Bounds from concavity in the attractive Hubbard model on the trimerized chain at n = 5/6

Spin-½ electrons move on an infinite one-dimensional lattice with sites A, B and C in each cell. Each cell's bonds, with the far end's cell offset in brackets, are of two types:
  α (in trimers): A–B, B–C, with t = 1
  β (between trimers): C–A(1), with t = 0.7
Each site has two bonds.

  H = −Σ_bonds t T_ij + Σ_sites U d_i,

with T_ij = Σ_σ (c†_iσ c_jσ + h.c.), n_i = n_i↑ + n_i↓ and d_i = n_i↑ n_i↓. Here U = −8. There are n = 5/6 electrons per site, or 5/2 per cell, and e is the ground-state energy per site. Let x = 0.7 be the hopping on the β bonds. What do energy bounds at other values of x prove about w = ⟨∂H/∂x⟩ per site, in any ground state at x = 0.7?

Bounds on e and w are rounded outwards (lower ones down, upper ones up). Gaps come from the printed numbers.

Here w = −(1/3)⟨T_ij on β bonds⟩, averaged over equivalent terms. The ground state at x = 0.7 is a trial state at any other x, so e(x) ≤ e(0.7) + (x − 0.7)w. A lower bound at a larger x therefore limits w from below, and one at a smaller x from above.

Lower bounds come from Anderson's argument. In a symmetry-averaged state equivalent terms have equal means, so one cell of H − μ Σ n_i has the same mean as any cluster operator h with the same total coefficient for each type of term. That mean is at least the lowest level of h over all particle numbers. The equivalent sites are A ~ C. The coefficients are optimized on the sites B0 C0 A1 B1, and then on B0 C0 A1 B1 C1 A2 B2, there with T_ij and S_i·S_j allowed on further pairs (S_i the spin at i), in 2 s a point. Sites are named by position, so B1 is site B of cell 1. Upper bounds are from matrix-product states of bond dimension up to 56. The gap between the two is given relative to the energy that the upper bound gains over uncorrelated sites, filled at random so as to minimize just the on-site terms.

At x = 0.7, with sites numbered from 1 as listed, the coefficients on four sites, at μ = −4.437, round to
  h = −2(T_12 + T_34)/2 − 0.7 T_23 − 16(d_2 + d_3)/2 − 8(d_1 + d_4)/2 + 8.874(n_2 + n_3)/2 + 4.437(n_1 + n_4)/2.
With 0, 1, 2, … electrons the lowest levels are about 0.00, 1.72, −0.085, 1.65, −0.085, 2.29, 1.09, 3.81, 2.62. The proved minimum gives e ≥ [−0.0852 − 4.437 × 2.5]/3 = −3.7259.

At x = 1.4, the coefficients on four sites, at μ = −4.3, round to
  h = −2(T_12 + T_34)/2 − 1.4 T_23 − 16(d_2 + d_3)/2 − 8(d_1 + d_4)/2 + 8.6(n_2 + n_3)/2 + 4.3(n_1 + n_4)/2.
The levels are about 0.00, 1.46, −0.727, 0.85, −0.727, 1.19, −0.06, 2.85, 1.80. The proved minimum gives e ≥ [−0.7274 − 4.3 × 2.5]/3 = −3.8258.

The table's other lower bounds, including all those on 7 sites, come from separate certificates that are not shown. Unless stated otherwise, what follows uses the better lower bound in each row.
x | lower bound, 4 sites | lower bound, 7 sites | upper bound | uncorrelated sites | gap
0 | −3.7074 | −3.5693 | – | – | –
0.175 | −3.7084 | −3.5717 | – | – | –
0.35 | −3.7117 | −3.5788 | −3.5766 | −3.3333 | 0.90%
0.525 | −3.7174 | −3.5908 | – | – | –
0.7 | −3.7259 | −3.6087 | −3.6023 | −3.3333 | 2.4%
1.05 | −3.7577 | −3.6657 | – | – | –
1.4 | −3.8258 | −3.7592 | −3.7536 | −3.3333 | 1.3%
2.1 | −4.0791 | −4.0370 | – | – | –
2.8 | −4.4172 | −4.3849 | – | – | –

The chords from x = 0.7 are:
  to 0: w ≤ (−3.6023 + 3.5693)/0.7 ≤ −0.047
  to 0.175: w ≤ (−3.6023 + 3.5717)/0.525 ≤ −0.058
  to 0.35: w ≤ (−3.6023 + 3.5788)/0.35 ≤ −0.067
  to 0.525: w ≤ (−3.6023 + 3.5908)/0.175 ≤ −0.065
  to 1.05: w ≥ (−3.6657 + 3.6023)/0.35 ≥ −0.182
  to 1.4: w ≥ (−3.7592 + 3.6023)/0.7 ≥ −0.225
  to 2.1: w ≥ (−4.0370 + 3.6023)/1.4 ≥ −0.311
  to 2.8: w ≥ (−4.3849 + 3.6023)/2.1 ≥ −0.373
So −0.182 ≤ w ≤ −0.067, from x = 1.05 and 0.35. The trial state has −0.108 (uncertified). With four sites the range is −0.320 to 0.151. The short chord to 0.525 is not the best, and over so small a step the gap 0.0064 amounts to 0.037 in w.

At x = 0.35 the best chords go to 0.525 and 0.175: w ≥ (−3.5908 + 3.5766)/0.175 ≥ −0.082 and w ≤ (−3.5766 + 3.5717)/0.175 ≤ −0.028, against −0.044 in the trial state.
At x = 1.4 the best chords go to 2.1 and 1.05: w ≥ (−4.0370 + 3.7536)/0.7 ≥ −0.405 and w ≤ (−3.7536 + 3.6657)/0.35 ≤ −0.251, against −0.326 in the trial state.
Thus w falls by at least 0.169 from x = 0.35 to 1.4. Concavity also fills in the table: e(0.875) is at least the average of −3.6087 and −3.6657, so at least −3.6372, and at most −3.6023 + 0.175 × (−0.067) ≤ −3.6140.